A Delsarte–Yudin test of the axes through an eigenspace embedding of the triangular graph T(14) as a ground state of 1/(r² + 1)² on ℝP⁷⁶

N = 91 undirected axes in ℝ⁷⁷ act as classical particles. Two at an angle θ have the distance r = sin θ. The energy E sums 1/(r² + 1)² over all 4095 pairs, and E₀ is its minimum. The candidate is the axes through the vertices of the triangular graph T(14), which is distance-regular with intersection array {24, 11; 1, 4}, projected on the eigenspace −2 of its adjacency matrix and normalized.

Bounds are rounded outwards (lower ones down, upper ones up). Unlike other decimals, differences from a bound (also as percentages) use its printed value.

A vertex has 24, 66 others at graph distances 1, 2. The eigenvalue equation for the inner products t_i at distance i reads 24t₁ = −2, 1 + 12t₁ + 11t₂ = −2t₁, so they are −1/12, 1/66. Their squares sum to 13/11 over all vertices, which confirms the dimension 91/(13/11) = 77. For axes these inner products are squared.

With t = cos²θ, a pair has f(t) = 1/(2 − t)². The zonal polynomials of ℝP⁷⁶ are P₁ = (77t − 1)/76, P₂ = (2133t² − 158t + 1)/1976, P₃ = (38097t³ − 6723t² + 243t − 1)/31616, … Decimals are calculated from unrounded values, and then rounded.
t | partners n | f | P₁ | P₂ | P₃
1/4356 | 66 | 0.250057402 | −389/30096 | 8227/16866432 | −2.9876×10⁻⁵
1/144 | 24 | 20736/82369 | −67/10944 | 1/350208 | 1.1894×10⁻⁵
So E/N = ½ Σ n f = 11.27283661. The candidate's structure factors S_k = 1 + Σ n P_k are S₁ = 0, S₂ = 1.0323, S₃ = 0.99831, so it's a 1-design. Any configuration's S_k are sums of squares, and for h = Σ c_k P_k,
2E/N = 91c₀ − h(1) + Σ n (f − h) + Σ_(k≥1) c_k S_k.
A bound needs h ≤ f and c₁, c₂, … ≥ 0.

Interpolating f at its own 1/4356, 1/4356, 1/144, 1/144 gives Newton coefficients 0.250057402, 0.2500861079, 0.1884294936, 0.1261280662, and h = 0.2533430617 + 0.2612947141 P₁ + 0.1943146227 P₂ + 0.1046713637 P₃. It proves E₀/N ≥ 11.1202, and misses the candidate by (c₂S₂ + c₃S₃)/2 ≈ 0.153.

With S₁ = 0 the 90 partners have the mean t = 1/495, so Jensen's inequality suggests a tangent there. At t = 1/495, f = 245025/978121 and f′ = 0.2507591088, so the tangent is h = 0.2532558445 + 0.247502497 P₁. The slack f − h = (245025/967361669)(t − 1/495)²(2969 − 990t)/(2 − t)² is nonnegative on [0, 1). Hence E₀/N ≥ (91c₀ − h(1))/2 ≈ (91 × 0.2532558445 − 0.5007583415)/2, and
11.2727617 ≤ E₀/N ≤ 11.2728367.

These bounds differ by 7.50×10⁻⁵, which is 0.059% of the 0.128 saved over random positions. Of the slack, 26.6% comes from t = 1/4356 and 73.4% from t = 1/144.